Bounds on the lowest ²Σ⁺ and ⁴Σ⁺ levels of three electrons on charges 3/2, 3/2 and 1 (line, R = 1.25 bohr)

Three electrons move in the continuum around fixed point charges: X(1), X(2) and X(3) lie on a line in that order, with spacing R, where R = 1.25. In atomic units Ĥ = h₁ + h₂ + h₃ + 1/r₁₂ + 1/r₁₃ + 1/r₂₃, with h = −∇²/2 − (3/2)/r_X(1) − (3/2)/r_X(2) − 1/r_X(3). Energies omit the Coulomb energy among the centres, (3/2)/1.25 + (9/4)/1.25 + (3/2)/2.5 = 3.6. The point group is C∞v, of whose rotations about the z axis only multiples of 45° are used to sort the states. In each of the sectors ²Σ⁺ (totally symmetric) and ⁴Σ⁺, the levels are E₀ ≤ E₁ ≤ …, with each multiplet counted once. Enclose E₀.

Bounds are rounded outwards (lower ones and ρ down, upper ones up). Percentage gaps come from the printed numbers.

The simplest bound unites the centres. With the hydrogen-like g_A = −∇²/2 − 4/r_A, h = (3/8)g_X(1) + (3/8)g_X(2) + (1/4)g_X(3), so dropping the repulsion and filling each g's shells gives at least −18 for doublets (1s² 2s) and −12 for quartets (1s 2s 2p). The states of h below −0.39 are counted by the eigenvalues above 1 of its Birman–Schwinger kernel. Expanding that in 1518 Sturmians, with a bound on the rest, shows that eigenvalue number 31 is at most 0.949, so there are only 30: 10×σ + 6×π + 3×δ + φ. Gaussian orbitals |i⟩ approximate those, and 5×σ + 3×π + δ more allow for correlation. Bounds on their residuals prove h ≥ Σ eᵢ|i⟩⟨i| − 0.39(1 − P), where P projects on all 43. These are the main ones used below, with their radius about the centre of charge, their mean inverse distance from each kind of centre (which shows where they sit) and their e:

orbital | √⟨r²⟩ | ⟨1/r_X(1)⟩ | ⟨1/r_X(2)⟩ | ⟨1/r_X(3)⟩ | e
1σ | 1.02 | 1.09 | 1.52 | 0.70 | −3.1716
2σ | 1.50 | 1.17 | 0.88 | 0.86 | −2.2066
1π | 1.92 | 0.58 | 0.67 | 0.51 | −1.4381
3σ | 2.15 | 0.59 | 0.85 | 0.82 | −1.4049
4σ | 2.7 | 0.55 | 0.47 | 0.50 | −1.0595
5σ | 3.5 | 0.43 | 0.39 | 0.37 | −0.8821
1δ | 3.2 | 0.35 | 0.38 | 0.34 | −0.7851
6σ | 4.5 | 0.28 | 0.37 | 0.34 | −0.6793
1φ | 5.0 | 0.23 | 0.23 | 0.22 | −0.4756

Without repulsion a configuration has its bare energy, the sum of its e. Bazley's projection restores part of the repulsion: by Cauchy–Schwarz, 1/r₁₂ is at least the operator that is (Q r₁₂ Q)⁻¹ on a set Q of orbital pairs and 0 elsewhere. One use of it is to split Ĥ into pairs, as half the sum of hᵢ + hⱼ + 2/rᵢⱼ. Each term is then above −4.296 (³Σ⁺) as a triplet and −4.707 (¹Σ⁺) as a singlet. That gives (3/4)(−4.296 − 4.707) ≥ −6.753 for doublets, which have on average 3/2 pairs of each kind, and (3/2)(−4.296) ≥ −6.444 for quartets, whose three pairs are all triplets. With the three projected repulsions kept together, a state with an electron outside P is only known to lie above the other two electrons' bound plus that electron's −0.39. That is a ceiling on the bounds, at −5.459 − 0.39 = −5.849 for doublets and −4.816 − 0.39 = −5.206 for quartets. With all pairs in Q, the sectors with the lowest bounds are:

sector | lowest configuration | bare | configurations | E₀ ≥
²Σ⁺ | (1σ)² 2σ | −3.1716 − 3.1716 − 2.2066 = −8.5498 | 2990 | −6.451
²Π | (1σ)² 1π | −3.1716 − 3.1716 − 1.4381 = −7.7813 | 4382 | −5.924
²Δ | (1σ)² 1δ | −3.1716 − 3.1716 − 0.7851 = −7.1283 | 3284 | ceiling
²Φ | (1σ)² 1φ | −3.1716 − 3.1716 − 0.4756 = −6.8188 | 2238 | ceiling
²Σ⁻ | 1σ (1π)² | −3.1716 − 1.4381 − 1.4381 = −6.0478 | 1870 | ceiling
⁴Σ⁺ | 1σ 2σ 3σ | −3.1716 − 2.2066 − 1.4049 = −6.7831 | 1265 | −5.351
⁴Π | 1σ 2σ 1π | −3.1716 − 2.2066 − 1.4381 = −6.8163 | 2070 | −5.324
⁴Δ | 1σ 2σ 1δ | −3.1716 − 2.2066 − 0.7851 = −6.1633 | 1523 | ceiling
⁴Σ⁻ | 1σ (1π)² | −3.1716 − 1.4381 − 1.4381 = −6.0478 | 1020 | ceiling
⁴Φ | 1σ 2σ 1φ | −3.1716 − 2.2066 − 0.4756 = −5.8538 | 1030 | ceiling

The next bare energies in ²Σ⁺ are (1σ)² 3σ at −7.7481, 1σ (2σ)² at −7.5848 and (1σ)² 4σ at −7.4027. The next bare energies in ⁴Σ⁺ are 1σ 2σ 4σ at −6.4377, 1σ 2σ 5σ at −6.2603 and 1σ 2σ 6σ at −6.0575. With Q limited to pairs of the lowest orbitals (35 s in all), the ceiling and the first two levels' bounds are:

orbitals | ²Σ⁺ ceiling | E₀ ≥ | E₁ ≥ | ⁴Σ⁺ ceiling | E₀ ≥ | E₁ ≥
2 | −5.940 | −6.955 | −6.610 | −5.255 | −6.270 | −5.924
4 | −5.934 | −6.949 | −6.604 | −5.255 | −6.270 | −5.924
5 | −5.910 | −6.579 | −6.569 | −5.235 | −5.905 | −5.728
8 | −5.907 | −6.557 | −6.399 | −5.234 | −5.726 | −5.523
13 | −5.902 | −6.545 | −6.191 | −5.228 | −5.518 | −5.399
18 | −5.897 | −6.538 | −6.010 | −5.226 | −5.400 | −5.326
30 | −5.893 | −6.531 | −6.004 | −5.224 | −5.395 | ceiling
37 | −5.887 | −6.512 | −5.997 | −5.222 | −5.390 | ceiling
43 | −5.849 | −6.451 | −5.938 | −5.206 | −5.351 | ceiling

For a normalized ψ of K symmetrized correlated Gaussians, λ = ⟨Ĥ⟩ is an upper bound and r = (Ĥ − λ)ψ is the residual. If λ < ρ ≤ E₁, then (Ĥ − E₀)(Ĥ − ρ) ≥ 0, which gives Temple's E₀ ≥ λ − ‖r‖²/(ρ − λ). Even with half its kinetic energy, h is certified to stay above −4.5. So with T the electrons' kinetic energy and any s > 0, Ĥ + c ≥ (T + s)/2 for c = 13.5 + s/2. Dividing the product by Ĥ + c discounts the residual's short wavelengths, and gives the weighted bound E₀ ≥ λ − μ(ρ + c)/(ρ − λ) for a certified μ ≥ 2⟨r|(T + s)⁻¹|r⟩. Both norms are rounded up far enough to cover the rounding of λ.

²Σ⁺ has ρ = −5.938, s = 2 and c = 14.5:

K | λ | ‖r‖² | μ | Temple's bound | weighted bound | seconds
4 | −6.176 | 4.83 | 0.327 | −26.5 | −17.940 | 0.3
8 | −6.282 | 3.73 | 0.173 | −17.2 | −10.588 | 0.8
16 | −6.344 | 3.03 | 0.0867 | −13.81 | −8.173 | 1.8
32 | −6.377 | 1.99 | 0.0333 | −10.92 | −7.027 | 4.6
64 | −6.388 | 1.14 | 0.0102 | −8.93 | −6.583 | 14
128 | −6.3916 | 0.669 | 0.00287 | −7.87 | −6.4458 | 47
256 | −6.3926 | 0.337 | 0.000619 | −7.134 | −6.4043 | 180

In the last row ρ − λ = 0.4546, so the weighted bound subtracts 0.000619·8.562/0.4546 ≤ 0.0117.

⁴Σ⁺ has ρ = −5.206, s = 5 and c = 16:

K | λ | ‖r‖² | μ | Temple's bound | weighted bound | seconds
4 | −5.152 | 3.64 | 0.162 | no bound | no bound | 0.3
8 | −5.241 | 3.18 | 0.101 | −96.1 | −36.390 | 0.7
16 | −5.293 | 2.59 | 0.0588 | −35.1 | −12.589 | 1.6
32 | −5.322 | 1.73 | 0.0233 | −20.3 | −7.491 | 4.7
64 | −5.332 | 1.07 | 0.00731 | −13.83 | −5.959 | 14
128 | −5.335 | 0.582 | 0.00201 | −9.85 | −5.504 | 45
256 | −5.3365 | 0.315 | 0.000405 | −7.76 | −5.3700 | 180

In the last row ρ − λ = 0.1305, so the weighted bound subtracts 0.000405·10.794/0.1305 ≤ 0.0335.

Here are the lower bounds together. In brackets is each one's gap to the best upper bound, relative to the ionization energy (the ion's ground energy, from a separate trial function, less this level's upper bound: −5.422 + 6.392 = 0.970 for ²Σ⁺) and the mean electron repulsion (1.291 for ⁴Σ⁺).

method | ²Σ⁺ | ⁴Σ⁺
united centres | −18 (1197%) | −12 (516%)
bare | −8.5498 (222%) | −6.7831 (112%)
pairs | −6.753 (37%) | −6.444 (86%)
Bazley, 43 orbitals | −6.451 (6.0%) | −5.351 (1.1%)
Temple | −7.134 (76%) | −7.76 (188%)
weighted | −6.4043 (1.2%) | −5.3700 (2.6%)
E₀ ∈ | [−6.4043, −6.3926] | [−5.351, −5.3365]

⁴Σ⁺ − ²Σ⁺ is in [1.0416, 1.0678], and the first row whose bound on ⁴Σ⁺ proves that order is "Bazley, 43 orbitals". Adding 3.6 for the centres puts ²Σ⁺ below −2.792, at least 0.042 below separated centres with one 1s electron on a charge 3/2, one 1s electron on another charge 3/2 and one 1s electron on a charge 1 (−9/8 − 9/8 − 1/2 = −2.75), which is not the only way to break up. Adding 3.6 for the centres puts ⁴Σ⁺ above −1.751, at least 0.999 above separated centres with one 1s electron on a charge 3/2, one 1s electron on another charge 3/2 and one 1s electron on a charge 1. The lowest doublet is ²Σ⁺, as the same methods give ²Π ≥ −5.924 and at least −5.849 in every other sector. The lowest quartet is ⁴Σ⁺, as the same methods give ⁴Π ≥ −5.324 and at least −5.206 in every other sector. The last trial functions have these means, which are not bounds (Σ runs over the electrons or their pairs, and equivalent centres are averaged):

state | kinetic energy | r₁₂ | Σ1/rᵢⱼ | Σ1/r_X(1) | Σ1/r_X(2) | Σ1/r_X(3)
²Σ⁺ | 3.488 | 2.00 | 1.916 | 2.999 | 3.336 | 2.294
⁴Σ⁺ | 3.571 | 2.89 | 1.291 | 2.567 | 2.845 | 2.081